A local average in the two-species Widom–Rowlinson gas on the diamond lattice

The infinite diamond lattice has sites A and B in each cell (x,y,z). The bonds are A–B, A–B(−1,0,0), A–B(0,−1,0), A–B(0,0,−1) and their translates, where a bare letter means cell 0. Each site is empty (0, with n = 0) or holds a particle a or b (n = 1). cᵢⱼ is 1 for two particles of different species and otherwise 0. The Boltzmann weight has a factor (1 − cᵢⱼ) for each bond and (2/3)^nᵢ for each site. Bound ⟨nᵢ⟩ on site B, averaged over the lattice's symmetries, in any periodic Gibbs state.

Bounds are rounded outwards (lower ones down, upper ones up), and the gaps between them come from the printed numbers.

Averaging over lattice symmetries and permuting the species keeps a state Gibbs. In a Gibbs state any finite set of free sites has Boltzmann probabilities given its boundary (the Dobrushin–Lanford–Ruelle equations), but the boundary's distribution is unknown. So any quantity's average lies between its least and greatest conditional mean, and terms that average to zero by symmetry may be added to it first. The tables give these conditional means, with one boundary state for each distinct row of means, and in each ⟨X⟩ is the wanted average. Boundary states that break an exclusion, or leave the free sites no allowed state, cannot occur and are left out.

Let site 0 = A be free, with the boundary 1 = B, 2 = B(−1,0,0), 3 = B(0,−1,0), 4 = B(0,0,−1). Take X = n₀ and Y = (n₁ + n₂ + n₃ + n₄)/4. By symmetry ⟨X⟩ = ⟨Y⟩.
boundary | odds 0:a:b | X | Y | X − (8/15)(X − Y) | X − (1/7)(X − Y)
0000 | 3:2:2 | 4/7 | 0 | 4/15 | 24/49
000a | 3:2:0 | 2/5 | 1/4 | 0.320 | 0.379
00aa | 3:2:0 | 2/5 | 1/2 | 0.453 | 0.414
00ab | 1:0:0 | 0 | 1/2 | 4/15 | 0.071
0aaa | 3:2:0 | 2/5 | 3/4 | 0.587 | 0.450
0aab | 1:0:0 | 0 | 3/4 | 0.400 | 0.107
aaaa | 3:2:0 | 2/5 | 1 | 0.720 | 0.486
aaab | 1:0:0 | 0 | 1 | 0.533 | 0.143
X − (8/15)(X − Y) is least at 0000 and 00ab, so ⟨X⟩ ≥ 4/15. X − (1/7)(X − Y) is greatest at 0000, so ⟨X⟩ ≤ 24/49.

Let sites 0 = B(−1,0,0) and 1 = A be free, with the boundary 2 = A(−1,0,0), 3 = A(−1,1,0), 4 = A(−1,0,1), 5 = B, 6 = B(0,−1,0), 7 = B(0,0,−1). Take X = (n₀ + n₁)/2, Y = (n₂ + n₃ + n₄ + n₅ + n₆ + n₇)/6, V = (n₀n₅ + n₀n₆ + n₀n₇ + n₁n₂ + n₁n₃ + n₁n₄)/6 and W = (n₂n₃ + n₂n₄ + n₃n₄ + n₅n₆ + n₅n₇ + n₆n₇)/6. By symmetry ⟨X⟩ = ⟨Y⟩ and ⟨V⟩ = ⟨W⟩.
boundary | odds 00:0a:0b:a0:aa:b0:bb | X | Y | V | W | X − (13/33)(X − Y) − (3/31)(V − W) | X − (3/22)(X − Y) + (5/22)(V − W)
000000 | 9:6:6:6:4:6:4 | 20/41 | 0 | 0 | 0 | 0.296 | 190/451
00000a | 9:6:0:6:4:6:0 | 13/31 | 1/6 | 8/93 | 0 | 0.311 | 0.404
0000aa | 9:6:0:6:4:6:0 | 13/31 | 1/3 | 16/93 | 1/6 | 0.385 | 0.409
0000ab | 3:0:0:2:0:2:0 | 2/7 | 1/3 | 4/21 | 1/6 | 0.302 | 0.298
000aaa | 9:6:0:6:4:6:0 | 13/31 | 1/2 | 8/31 | 1/2 | 0.475 | 0.375
000aab | 3:0:0:2:0:2:0 | 2/7 | 1/2 | 2/7 | 1/2 | 0.391 | 0.266
00a00a | 9:6:0:6:4:0:0 | 2/5 | 1/3 | 2/15 | 0 | 0.361 | 0.421
00a00b | 3:0:2:2:0:0:0 | 2/7 | 1/3 | 2/21 | 0 | 0.295 | 0.314
00a0aa | 9:6:0:6:4:0:0 | 2/5 | 1/2 | 1/5 | 1/6 | 0.436 | 0.421
00a0ab | 3:0:0:2:0:0:0 | 1/5 | 1/2 | 2/15 | 1/6 | 0.321 | 0.233
00a0bb | 3:0:2:2:0:0:0 | 2/7 | 1/2 | 1/7 | 1/6 | 0.372 | 0.310
00aaaa | 9:6:0:6:4:0:0 | 2/5 | 2/3 | 4/15 | 1/2 | 0.528 | 0.383
00aaab | 3:0:0:2:0:0:0 | 1/5 | 2/3 | 1/5 | 1/2 | 0.413 | 0.195
00abbb | 3:0:2:2:0:0:0 | 2/7 | 2/3 | 4/21 | 1/2 | 0.466 | 0.267
0aa0aa | 9:6:0:6:4:0:0 | 2/5 | 2/3 | 4/15 | 1/3 | 0.512 | 0.421
0aa0ab | 3:0:0:2:0:0:0 | 1/5 | 2/3 | 2/15 | 1/3 | 0.403 | 0.218
0aa0bb | 3:0:2:2:0:0:0 | 2/7 | 2/3 | 4/21 | 1/3 | 0.450 | 0.305
0aaaaa | 9:6:0:6:4:0:0 | 2/5 | 5/6 | 1/3 | 2/3 | 0.603 | 0.383
0aaaab | 3:0:0:2:0:0:0 | 1/5 | 5/6 | 1/5 | 2/3 | 0.495 | 0.180
0aabbb | 3:0:2:2:0:0:0 | 2/7 | 5/6 | 5/21 | 2/3 | 0.543 | 0.263
0ab0ab | 1:0:0:0:0:0:0 | 0 | 2/3 | 0 | 1/3 | 905/3069 | 0.015
0abaaa | 3:2:0:0:0:0:0 | 1/5 | 5/6 | 2/15 | 2/3 | 0.501 | 0.165
0abaab | 1:0:0:0:0:0:0 | 0 | 5/6 | 0 | 2/3 | 0.393 | −0.038
aaaaaa | 9:6:0:6:4:0:0 | 2/5 | 1 | 2/5 | 1 | 0.694 | 0.345
aaaaab | 3:0:0:2:0:0:0 | 1/5 | 1 | 1/5 | 1 | 0.593 | 0.127
aaabbb | 3:0:2:2:0:0:0 | 2/7 | 1 | 2/7 | 1 | 0.636 | 0.221
aabaab | 1:0:0:0:0:0:0 | 0 | 1 | 0 | 1 | 0.491 | −0.091
X − (13/33)(X − Y) − (3/31)(V − W) is least at 0ab0ab, so ⟨X⟩ ≥ 905/3069. X − (3/22)(X − Y) + (5/22)(V − W) is greatest at 000000, so ⟨X⟩ ≤ 190/451.

Using every such identity gives a linear program for the boundary states' probabilities. Each row below adds one set of free sites, which replaces any that it contains. Gaps are relative to |⟨nᵢ⟩|, which is 0.353 at the Monte Carlo estimate.
region added | unknowns | ⟨nᵢ⟩ ≥ | ⟨nᵢ⟩ ≤ | gap | time
each single site | 9 | 0.266 | 0.488 | 63% | 0.02 s
B(−1,0,0), A | 52 | 0.295 | 0.417 | 35% | 0.02 s
B(0,−1,0), A(1,−1,0), A | 908 | 0.334 | 0.394 | 17% | 1 s

In row 2, the range is [0.000, 0.488] from one region and its own symmetries alone, [0.281, 0.449] with identities between single sites and [0.295, 0.422] with those between pairs. The largest shifts, in total variation, that each neighbour alone can cause in a site's distribution sum to as much as 4×2/5 = 1.60, so Dobrushin's criterion does not apply. With the weight (2/3)^(nᵢ) changed to w^(nᵢ), row 2 gives [0.237, 0.284] at w = 1/3, [0.272, 0.357] at w = 1/2, [0.308, 0.457] at w = 4/5 and [0.314, 0.477] at w = 7/8.